A particle in an undecomino

· · · A ·
B C D E F
G H I J ·
· K · · ·

A to K are unit squares. Bound the lowest eigenvalue λ of the continuum −∇² in the lettered region, with ψ = 0 on its walls. How is the kinetic energy shared between the directions?

Bounds, including the ranges in percent, are rounded outwards (lower ones down, upper ones up). Gaps and those ranges come from the printed bounds.

Enlarging the region lowers λ, so the enclosing 5×4 box gives λ ≥ π²(1/25 + 1/16) ≥ 1.011. Rounding it into a disc of the same area 11 also lowers it (Faber–Krahn), so λ ≥ 2.4048²π/11 ≥ 1.651. Along a wall-to-wall chord of length ℓ, the kinetic energy is at least π²/ℓ² per unit probability. Summed over the axis-parallel chords through a point, 1/ℓ² is 1/25 + 1/9 = 34/225 in C and E; 1/16 + 1/9 = 25/144 in H and J; 1/25 + 1/4 = 29/100 in B and D; 1/16 + 1/4 = 5/16 in G and I; 1/25 + 1 = 26/25 in F; 1/9 + 1 = 10/9 in A and K. So λ ≥ 34π²/225 ≥ 1.491.

The inscribed 4×2 rectangle BCDEGHIJ gives λ ≤ 5π²/16 ≤ 3.085. A better trial state mixes the normalized ground states of three rectangles, each extended by zero: u₁ on BCDEGHIJ (4×2, level 3.085), u₂ on AEJ (1×3, level 10.97) and u₃ on CHK (1×3, level 10.97). Where they overlap, (∫uᵢuⱼ, ∫∇uᵢ·∇uⱼ) is (0.194, 0.334) for u₁u₂; (0.469, 0.805) for u₁u₃. These are rounded to the safe side, and ψ = 20u₁ + u₂ + 2u₃ has ∫ψ² ≥ 450.28 and ∫|∇ψ|² ≤ 1366.61, so λ ≤ 3.036.

Hersch's method gives each shared edge its own number p, and adds p∫ψ² over that edge to the energy on one side and −p∫ψ² on the other, which changes nothing in total. Each square then separates into intervals with these Robin coefficients at their ends (∞ at walls), and λ is at least the lowest square's level. The table gives each interval's two coefficients and its ground state, with rounded constants and coordinates measured within the square, and adds up the exact levels, each rounded down.

square | x ends: ground state | y ends: ground state | level ≥
A | (∞, ∞): sin(πx) | (−2.7, ∞): sinh(2.67(1−y)) | 9.869 − 7.153 = 2.716
B | (∞, −0.74): sin(0.861x) | (−0.24, ∞): sin(1.40(1−y)) | 0.740 + 1.963 = 2.703
C | (0.74, −0.02): cos(0.751x − 0.78) | (−0.16, ∞): sin(1.46(1−y)) | 0.564 + 2.136 = 2.700
D | (0.02, 0.32): cos(0.557x − 0.036) | (−0.04, ∞): sin(1.54(1−y)) | 0.310 + 2.386 = 2.696
E | (−0.32, 2.7): sin(0.908(1−x) + 0.32) | (0.38, 2.7): sin(1.37(1−y) + 0.47) | 0.823 + 1.880 = 2.703
F | (−2.7, ∞): sinh(2.67(1−x)) | (∞, ∞): sin(πy) | −7.153 + 9.869 = 2.716
G | (∞, −1.07): sinh(0.461x) | (∞, 0.24): sin(1.71y) | −0.213 + 2.924 = 2.711
H | (1.07, 0.28): cos(1.05x − 0.79) | (2.7, 0.16): sin(1.26y + 0.44) | 1.109 + 1.588 = 2.697
I | (−0.28, 0.62): sin(0.386(1−x) + 0.56) | (∞, 0.04): sin(1.60y) | 0.149 + 2.546 = 2.695
J | (−0.62, ∞): sin(1.03(1−x)) | (∞, −0.38): sin(1.28y) | 1.057 + 1.645 = 2.702
K | (∞, ∞): sin(πx) | (∞, −2.7): sinh(2.67y) | 9.869 − 7.153 = 2.716

Hence λ ≥ 2.695, set by I. Subdividing tightens this. Each row below uses the optimal p on its grid for the lower bound, and Rayleigh–Ritz with piecewise biquadratic functions for the upper one. Graded parts grow as 1:3:5:… from both ends.

parts per side | numbers p | functions | lower | upper | gap/upper | time
1 | 13 | 27 | 2.699 | 2.872 | 6.0% | 7 ms
2 equal | 70 | 141 | 2.739 | 2.844 | 3.7% | 20 ms
4 equal | 316 | 633 | 2.784 | 2.835 | 1.8% | 40 ms
8 equal | 1336 | 2673 | 2.808 | 2.831 | 0.81% | 0.1 s
8 graded | 1336 | 2673 | 2.818 | 2.829 | 0.39% | 0.1 s
16 graded | 5488 | 10977 | 2.8250 | 2.8281 | 0.11% | 0.7 s

The certificate's 2.695 closes 89% of the gap between Faber–Krahn's 1.651 and the upper bound 2.8281.

Let T be the ground state's kinetic energy along the x axis. Multiplying that term by t is the same as dividing lengths along the axis by √t, and the new level is at most 2.8281 + (t − 1)T.

t | lower | upper | hence
0.25 | 2.0928 | 2.0986 | T ≤ 0.981
0.64 | 2.5503 | 2.5557 | T ≤ 0.772
0.81 | 2.6857 | 2.6909 | T ≤ 0.750
1.21 | 2.9650 | 2.9702 | T ≥ 0.651
1.44 | 3.1133 | 3.1184 | T ≥ 0.648
4 | 4.5950 | 4.6015 | T ≥ 0.588

With 2.8250 ≤ λ ≤ 2.8281, T is 23% to 27% of λ along x (the best trial state has 24.6%).